Hydrogen in a hard sphere with an axial octupole, an electric field and a magnetic field

In atomic units and without spin, H = ½(p + A)² − 1/r + 0.0007(2z³ − 3x²z − 3y²z) + 0.03z, with A = 0.1(−y, x, 0), in the continuum ball r < 6, with ψ = 0 at its wall. Enclose E, the lowest level with L_z = 0. Levels are counted within that sector.

Bounds are rounded outwards (lower ones and floors down, upper ones up). Gaps come from the printed numbers.

Split off U = 0.0007(2z³ − 3x²z − 3y²z) + 0.03z + 0.005(x² + y²), which is at least −0.3024 − 0.18 = −0.4824 in the ball. The rest, including 0.1L_z, separates, and local energies bound its first levels:
level | orbital | at least | with U = −0.4824
1 | 1s | −0.4993 | −0.9817
2 | 2p | −0.0556 | −0.5380
3 | 2s | 0.0127 | −0.4697
4 | 3d | 0.1803 | −0.3021
5 | 4f | 0.4215 | −0.0609

Try f = (6 − r)Y(0, 0), where Y(ℓ, m) are normalized spherical harmonics with Condon–Shortley signs.
  (2z³ − 3x²z − 3y²z)Y(0, 0) = r³[(2√7/7)Y(3, 0)], and ⟨r³⟩ = 270/7.
  zY(0, 0) = r[(√3/3)Y(1, 0)], and ⟨r⟩ = 3.
  (x² + y²)Y(0, 0) = r²[(2/3)Y(0, 0) − (2√5/15)Y(2, 0)], and ⟨r²⟩ = 72/7.
With ⟨½p²⟩ = 5/36 and ⟨1/r⟩ = 5/12, E ≤ 5/36 − 5/12 + 6/175 ≤ −0.2434, and the variance is 0.09868. Temple's bound E ≥ ⟨H⟩ − variance/(ρ − ⟨H⟩) needs a floor ρ under level 2 but above ⟨H⟩, and −0.5380 is too low.

To raise it, replace U by sU − 0.4824(1 − s), so that every level rises with s. A floor ρ for one level then stays valid at larger s. There, each negative root of (H − ρ)v = μ(H − ρ)²v in a basis gives a floor ρ + 1/μ for one of the levels below (Lehmann). With 105 polynomials, and each s chosen beforehand from their Ritz values:
s | floor used | new floors, from level 1 | seconds, given the matrices
0.45 | −0.0609 for level 5 | −0.7608, −0.3221, −0.2292, −0.0729 | 0.004
0.7 | −0.0729 for level 4 | −0.6384, −0.2098, −0.0932 | 0.004
0.95 | −0.0932 for level 3 | −0.5162, −0.1016 | 0.003
With ρ = −0.1016 as the floor for level 2, the single function f gives about −0.24349 − 0.09868/0.1419, so E ≥ −0.94. Four orthogonal functions, each normalized, do better:
function | row of H | row of H² | coefficient
(6 − r)Y(0, 0) | −0.2435, 0.2432, 0.0555, 0 | 0.1580, −0.1071, −0.0060, 0.0176 | 10
(6 − r)(r − 3)Y(0, 0) | 0.2432, 0.0400, 0.0367, 0.0474 | −0.1071, 0.3304, 0.0254, 0.0501 | −2
r(6 − r)Y(1, 0) | 0.0555, 0.0367, 0.0300, 0.1861 | −0.0060, 0.0254, 0.0643, 0.1972 | −4
r(6 − r)(r − 15/4)Y(1, 0) | 0, 0.0474, 0.1861, 0.5618 | 0.0176, 0.0501, 0.1972, 0.8492 | 1
That mixture has ⟨H⟩ ≈ −38.4074/121 ≈ −0.3174, ⟨H²⟩ ≈ 22.744/121 ≈ 0.1880 and variance 0.0873, so −0.73 ≤ E ≤ −0.31.

Lehmann's lower bound is Temple's for the best mixture. Here it and Ritz's upper bound use polynomials in r, x, y and z that vanish at the wall, and Δ ≈ 0.411 is the distance to level 2.
degree | functions | Lehmann from −0.1016 | Ritz | gap/Δ | seconds, given the matrices
1 | 1 | −0.94 | −0.24 | 1.7 | 0.003
2 | 3 | −0.75 | −0.38 | 0.90 | 0.003
3 | 6 | −0.69 | −0.46 | 0.56 | 0.003
4 | 10 | −0.568 | −0.487 | 0.20 | 0.003
5 | 15 | −0.5013 | −0.4913 | 0.024 | 0.003
7 | 28 | −0.491851 | −0.491803 | 1.2e-4 | 0.003
9 | 45 | −0.491805092 | −0.491804998 | 2.3e-7 | 0.004
The first floor, −0.5380, is below E itself.

The best function has ⟨2z³ − 3x²z − 3y²z⟩ ≈ −0.267 (f has 0), ⟨z⟩ ≈ −0.122 (f has 0) and ⟨x² + y²⟩ ≈ 1.83 (f has 6.86), and its largest weights are 0.9957 on Y(0, 0), 0.0039 on Y(1, 0), 2.3e-4 on Y(2, 0), 9.6e-5 on Y(3, 0) and 3.7e-6 on Y(4, 0) (uncertified).

Scaling the applied fields:
factor | steps in s | level 2's floor before | after | lower | upper
0.1 | 1 | −0.1039 | −0.0559 | −0.499201 | −0.499199
0.3 | 1 | −0.2004 | −0.0585 | −0.498584 | −0.498583
0.7 | 2 | −0.3933 | −0.0692 | −0.495553 | −0.495552
1 | 3 | −0.5380 | −0.1016 | −0.491806 | −0.491804
1.3 | 4 | −0.6828 | −0.1208 | −0.486926 | −0.486925